Local energies for two electrons on a graph of six sites and eight bonds

The bonds ⟨ij⟩ are 1–2, 1–3, 2–3, 2–4, 3–4, 3–5, 3–6, 5–6. An up and a down electron hop with amplitude −t, and have energy U on the same site and V on bonded sites. Enclose the lowest eigenvalue E₀ for
  (a) t = 1 on 1–2, 1–3, 2–4, 3–4 and 2 elsewhere; U = 3; V = 1
  (b) t = 2 on 1–3, 2–3, 3–4 and 3 elsewhere; U = 4; V = 1

Bounds are rounded outwards (lower ones down, upper ones up). Percentages come from the rounded numbers as printed.

(a) Let ψ depend on the particles' sites, in the order named. No off-diagonal element is positive, so by Perron–Frobenius some ground state is nonnegative and has every symmetry. Up to the site permutations (1 4) and (5 6), and exchanging the electrons, the amplitudes (with their weights) are ψ₁ on [1,1] (2), ψ₂ on [1,2] (4), ψ₃ on [1,3] (4), ψ₄ on [1,4] (2), ψ₅ on [1,5] (8), ψ₆ on [2,2] (1), ψ₇ on [2,3] (2), ψ₈ on [2,5] (4), ψ₉ on [3,3] (1), ψ₁₀ on [3,5] (4), ψ₁₁ on [5,5] (2), ψ₁₂ on [5,6] (2). The weight w counts the configurations that share an amplitude. H is symmetric for the squared norm Σ wψ², and ⟨H⟩ = Σ wψ(Hψ)/Σ wψ². On the amplitudes, H acts as
  (Hψ)₁ = 3ψ₁ − 2ψ₂ − 2ψ₃
  (Hψ)₂ = −ψ₁ + ψ₂ − 2ψ₃ − ψ₄ − ψ₆ − ψ₇
  (Hψ)₃ = −ψ₁ − 2ψ₂ + ψ₃ − ψ₄ − 4ψ₅ − ψ₇ − ψ₉
  (Hψ)₄ = −2ψ₂ − 2ψ₃
  (Hψ)₅ = −2ψ₃ − 2ψ₅ − ψ₈ − ψ₁₀
  (Hψ)₆ = −4ψ₂ + 3ψ₆ − 4ψ₇
  (Hψ)₇ = −2ψ₂ − 2ψ₃ − 2ψ₆ + ψ₇ − 4ψ₈ − 2ψ₉
  (Hψ)₈ = −2ψ₅ − 2ψ₇ − 2ψ₈ − 2ψ₁₀
  (Hψ)₉ = −4ψ₃ − 4ψ₇ + 3ψ₉ − 8ψ₁₀
  (Hψ)₁₀ = −2ψ₅ − 2ψ₈ − 2ψ₉ − ψ₁₀ − 2ψ₁₁ − 2ψ₁₂
  (Hψ)₁₁ = −4ψ₁₀ + 3ψ₁₁ − 4ψ₁₂
  (Hψ)₁₂ = −4ψ₁₀ − 4ψ₁₁ + ψ₁₂
The row sums are −1, −5, −9, −4, −6, −5, −11, −8, −13, −11, −5, −7, so E₀ ≥ −13 (Gershgorin).

For any positive ψ, the lowest level is a weighted average of the entry-by-entry ratios Hψ/ψ, as the overlap of ψ with that nonnegative ground state shows. So the least ratio is a lower bound (Barta), while ⟨H⟩ is an upper bound. ψ = (1, 2, 3, 2, 2, 2, 4, 3, 5, 4, 3, 3) gives Hψ = (−7, −13, −21, −10, −17, −18, −32, −26, −45, −36, −19, −25), with ratios of about −7, −6.5, −7, −5, −8.5, −9, −8, −8.67, −9, −9, −6.33, −8.33. The least gives E₀ ≥ −9, and ⟨H⟩ = (−14 − 104 − 252 − 40 − 272 − 36 − 256 − 312 − 225 − 576 − 114 − 150)/(2 + 16 + 36 + 8 + 32 + 4 + 32 + 36 + 25 + 64 + 18 + 18) = −2351/291 ≤ −8.0790.

ψ = (2, 4, 7, 3, 6, 6, 12, 10, 17, 14, 9, 10) gives Hψ = (−16, −33, −59, −22, −50, −46, −96, −84, −137, −118, −69, −82), with ratios of about −8, −8.25, −8.43, −7.33, −8.33, −7.67, −8, −8.4, −8.06, −8.43, −7.67, −8.2. The least gives E₀ ≥ −59/7 ≥ −8.4286, and ⟨H⟩ = (−64 − 528 − 1652 − 132 − 2400 − 276 − 2304 − 3360 − 2329 − 6608 − 1242 − 1640)/(8 + 64 + 196 + 18 + 288 + 36 + 288 + 400 + 289 + 784 + 162 + 200) ≤ −8.2455.

Hence −8.4286 ≤ E₀ ≤ −8.2455, a gap of 2.2% of the trial energy's depth below the best unsymmetrized configuration (at 0). Numerically (uncertified) E₀ ≈ −8.2515, so the lower bound has 97% of the slack.

(b) Now
  (Hψ)₁ = 4ψ₁ − 6ψ₂ − 4ψ₃
  (Hψ)₂ = −3ψ₁ + ψ₂ − 2ψ₃ − 3ψ₄ − 3ψ₆ − 2ψ₇
  (Hψ)₃ = −2ψ₁ − 2ψ₂ + ψ₃ − 2ψ₄ − 6ψ₅ − 3ψ₇ − 2ψ₉
  (Hψ)₄ = −6ψ₂ − 4ψ₃
  (Hψ)₅ = −3ψ₃ − 3ψ₅ − 3ψ₈ − 2ψ₁₀
  (Hψ)₆ = −12ψ₂ + 4ψ₆ − 4ψ₇
  (Hψ)₇ = −4ψ₂ − 6ψ₃ − 2ψ₆ + ψ₇ − 6ψ₈ − 2ψ₉
  (Hψ)₈ = −6ψ₅ − 3ψ₇ − 3ψ₈ − 2ψ₁₀
  (Hψ)₉ = −8ψ₃ − 4ψ₇ + 4ψ₉ − 12ψ₁₀
  (Hψ)₁₀ = −4ψ₅ − 2ψ₈ − 3ψ₉ − 2ψ₁₀ − 3ψ₁₁ − 3ψ₁₂
  (Hψ)₁₁ = −6ψ₁₀ + 4ψ₁₁ − 6ψ₁₂
  (Hψ)₁₂ = −6ψ₁₀ − 6ψ₁₁ + ψ₁₂
The row sums are −6, −12, −16, −10, −11, −12, −19, −14, −20, −17, −8, −11, so E₀ ≥ −20.

ψ = (2, 3, 4, 3, 3, 3, 5, 4, 6, 5, 3, 4) gives Hψ = (−26, −39, −57, −34, −43, −44, −73, −55, −88, −69, −42, −44), with ratios of about −13, −13, −14.25, −11.33, −14.33, −14.67, −14.6, −13.75, −14.67, −13.8, −14, −11. The least gives E₀ ≥ −44/3 ≥ −14.6667, and ⟨H⟩ = (−104 − 468 − 912 − 204 − 1032 − 132 − 730 − 880 − 528 − 1380 − 252 − 352)/(8 + 36 + 64 + 18 + 72 + 9 + 50 + 64 + 36 + 100 + 18 + 32) = −6974/507 ≤ −13.7554.

ψ = (6, 9, 13, 8, 10, 10, 17, 13, 20, 15, 9, 10) gives Hψ = (−82, −123, −184, −106, −138, −136, −235, −180, −272, −213, −114, −134), with ratios of about −13.67, −13.67, −14.15, −13.25, −13.8, −13.6, −13.82, −13.85, −13.6, −14.2, −12.67, −13.4. The least gives E₀ ≥ −71/5 = −14.2, and ⟨H⟩ = (−984 − 4428 − 9568 − 1696 − 11040 − 1360 − 7990 − 9360 − 5440 − 12780 − 2052 − 2680)/(72 + 324 + 676 + 128 + 800 + 100 + 578 + 676 + 400 + 900 + 162 + 200) ≤ −13.8313.

Hence −14.2 ≤ E₀ ≤ −13.8313, a gap of 2.7% of the trial energy's depth below the best unsymmetrized configuration (at 0). Numerically E₀ ≈ −13.8378, so the lower bound has 98% of the slack.